Relaxation rate of a facilitated spin chain with a softened constraint

In equilibrium the sites of an infinite chain independently hold 0 or 1, with probabilities 1/2 and 1/2. Site i is redrawn at rate 1 if at least one of the sets {i − 2, i + 1}, {i − 1, i + 1} and {i − 1, i + 2} holds only 1's, and at rate 1/10 otherwise. Bound the generator's gap Δ.

All bounds are rounded outwards (lower ones down, upper ones up). The percentage width comes from the printed bounds, as does the percentage after “at least”, which is rounded down.

Minus the generator is H = Σhᵢ, where hᵢ = g(1 − average over site i), and the rate g depends on the context, which is written with a dot for that site. Comparison with independent sites gives Δ ≥ 1/10.

On 2 free sites (in parentheses) between fixed ones, the nonzero blocks of H are
00(00,01,10,11)00: [[2,−1,−1,0], [−1,2,0,−1], [−1,0,2,−1], [0,−1,−1,2]]/20, eigenvalues 0, 1/10 (×2), 1/5
00(00,01,10,11)01 (and 5 more with this spectrum): [[2,−1,−1,0], [−1,2,0,−1], [−1,0,11,−10], [0,−1,−10,11]]/20, characteristic polynomial x(10x − 1)(200x² − 240x + 31), eigenvalues 0, 1/10, (12 − √82)/20, (12 + √82)/20
01(00,01,10,11)01 (and 4 more with this spectrum): [[2,−1,−1,0], [−1,11,0,−10], [−1,0,11,−10], [0,−10,−10,20]]/20, characteristic polynomial x(20x − 11)(20x² − 33x + 4), eigenvalues 0, (33 − √769)/40, 11/20, (33 + √769)/40
01(00,01,10,11)10 (and 3 more with this spectrum): [[2,−1,−1,0], [−1,2,0,−1], [−1,0,2,−1], [0,−1,−1,2]]/2, eigenvalues 0, 1 (×2), 2

On 3 free sites, the slowest blocks of H are
00(000,001,010,011,100,101,110,111)00: [[3,−1,−1,0,−1,0,0,0], [−1,3,0,−1,0,−1,0,0], [−1,0,3,−1,0,0,−1,0], [0,−1,−1,3,0,0,0,−1], [−1,0,0,0,3,−1,−1,0], [0,−1,0,0,−1,12,0,−10], [0,0,−1,0,−1,0,3,−1], [0,0,0,−1,0,−10,−1,12]]/20, characteristic polynomial x(10x − 1)²(5x − 1)²(400x³ − 600x² + 188x − 15), eigenvalues 0, 1/10 (×2), 0.127, 1/5 (×2), 0.268, …
00(000,001,010,011,100,101,110,111)01 (and 1 more with this spectrum): [[3,−1,−1,0,−1,0,0,0], [−1,3,0,−1,0,−1,0,0], [−1,0,12,−10,0,0,−1,0], [0,−1,−10,12,0,0,0,−1], [−1,0,0,0,3,−1,−1,0], [0,−1,0,0,−1,12,0,−10], [0,0,−1,0,−1,0,12,−10], [0,0,0,−1,0,−10,−10,21]]/20, eigenvalues 0, 1/10, 0.124, 0.165, 0.235, …

A short certificate, checked exactly, is M = 0.5{h₁,h₂} + 0.5{h₂,h₃} + {h₁,h₃} + ΣᵢΣ_P aᵢ(P) g(P) Pᵢ ≥ 0, where h = Σg(P) P, with one projector P for each context:
context | g | a₁, a₂, a₃ | g − Σa
00·00 | 1/10 | 0, −0.02, 0 | 0.12
00·01, 00·10 | 1/10 | 0, 0, −0.02 | 0.12
00·11 | 1/10 | 0.01, 0, −0.03 | 0.12
01·00, 11·00 | 1/10 | −0.01, −0.01, 0 | 0.12
01·01, 10·10, 11·01, 11·10 | 1 | 0.2, 0.4, 0.28 | 0.12
01·10 | 1 | 0.2, 0.6, 0.08 | 0.12
01·11 | 1 | 0.4, 0.4, 0.08 | 0.12
10·00 | 1/10 | 0, −0.03, 0.01 | 0.12
10·01 | 1/10 | 0, −0.05, 0.03 | 0.12
10·11 | 1 | 0.35, 0.35, 0.18 | 0.12
11·11 | 1 | 0.5, −0.2, 0.58 | 0.12
The anticommutators have total weight 1 at each distance up to 2, as in H², and farther terms commute and have products ≥ 0. So the translates of M add up to at most H² − 0.12H, and Δ ≥ 0.12.

Upper bounds. A test function Σₓe^(ikx)uₓ gives Δ ≤ f/S, its Dirichlet form over its variance, per site. Below, [w] is 1 where the string w occurs and 0 elsewhere. For u = [000] at k = 0, f sums probability × rate × |change|² over one direction of each move that contributes: 00(1→0)00 1/32 × 1/20 × 9; 00(1→0)01 1/32 × 1/20 × 4; 00(1→0)1 1/16 × 1/20 × 1; 10(1→0)00 1/32 × 1/20 × 4; 10(1→0)01 1/32 × 1/20 × 1; 1(1→0)00 1/16 × 1/20 × 1. S is the Fourier sum of the covariances at all distances. The best few distinct bounds from each length of string, with k the best multiple of π/2 or π/3 for each u:
u | mean | covariance at distance 0, 1, … | k | S | f | Δ ≤
[0] | 1/2 | 1/4 | 0 | 1/4 | 11/80 | 11/20
[00] | 1/4 | 3/16, 1/16 | 0 | 5/16 | 3/32 | 3/10
[01] | 1/4 | 3/16, −1/16 | π | 5/16 | 33/160 | 33/50
[000] | 1/8 | 7/64, 3/64, 1/64 | 0 | 15/64 | 11/320 | 11/75
[001] | 1/8 | 7/64, −1/64, −1/64 | π/2 | 9/64 | 5/64 | 5/9
[0000] | 1/16 | 15/256, 7/256, 3/256, 1/256 | 0 | 37/256 | 33/1280 | 33/185
[00000] | 1/32 | 31/1024, 15/1024, 7/1024, 3/1024, … | 0 | 83/1024 | 89/5120 | 89/415
[000001] | 1/64 | 63/4096, −1/4096, −1/4096, −1/4096, … | 0 | 53/4096 | 13/4096 | 13/53
Optimizing u on 2, 3, 7, 9 sites (2, 4, 64, 256 parameters, 0.5 s) gives Δ ≤ 0.298, 0.1437, 0.140884, 0.140880 at k = 0.

Lower bounds. Let εₘ be the least nonzero level of m consecutive terms with the worst fixed boundary. Terms more than 2 apart commute, so their products are ≥ 0, and ‖h‖ ≤ 1. Squaring the block and adding its translates, as Knabe did, then gives Δ ≥ (mεₘ − 2²)/(m − 2), which no length below makes positive. More flexibly, a semidefinite program makes Σᵢⱼhᵢhⱼ/(m − |i − j|) − γΣhᵢ/m + Y⊗1 − 1⊗Y ≥ 0 on the block, where Y acts on the excited states of m − 1 terms, within each class of strings that they connect. Over all translates Y cancels and only distant products are missing, so H² ≥ γH and Δ ≥ γ.
m | largest matrix | εₘ ≥ | that boundary | unknowns in Y | γ | seconds
3 | 8 | 1/10 | 00…00 | 96 | 0.1368 | 0.07
4 | 16 | 1/10 | 00…00 | 448 | 0.14072 | 0.1
5 | 32 | 1/10 | 00…00 | 1920 | 0.140847 | 2
6 | 64 | 1/10 | 00…00 | – | not run | 0.04
7 | 128 | 0.099999 | 00…00 | – | not run | 0.1
8 | 256 | 0.099999 | 00…00 | – | not run | 0.6

What mattered at m = 5. Each version of that inequality is limited by a worst block state (uncertified), whose products at distance 0, 1, … add up to about the best γ, in units of its energy. With Y = 0 it has 50, ≈0, ≈0, ≈0, 50% of its energy on successive terms (averaged over degenerate states), whereas Y forces equal shares.
version | % of its energy in the leading contexts | products by distance | γ
Y = 0 | 00·00: 25.0, 00·01: 12.5, 00·10: 12.5, 00·11: 12.5, the rest: 37.5 | 0.1000, ≈0, ≈0, ≈0, ≈0 | 0.0999
no products beyond distance 2 | 00·00: 24, 00·01: 17, 10·00: 17, 10·01: 11, the rest: 31 | 0.119, 0.016, 0.002 | 0.1374
full | 00·00: 30, 00·01: 17, 10·00: 17, 10·01: 9, the rest: 27 | 0.119, 0.018, 0.002, 0.002, 0.0001 | 0.140847

So 0.140847 ≤ Δ ≤ 0.140880, a width of 0.023% of the upper bound. The level ε₈ ≤ 0.100001, with 50, ≈0, ≈0, ≈0, ≈0, ≈0, ≈0, 50% of its energy on successive terms (averaged over its degenerate states), lies at least 29% below Δ: the ends put it inside the bulk gap.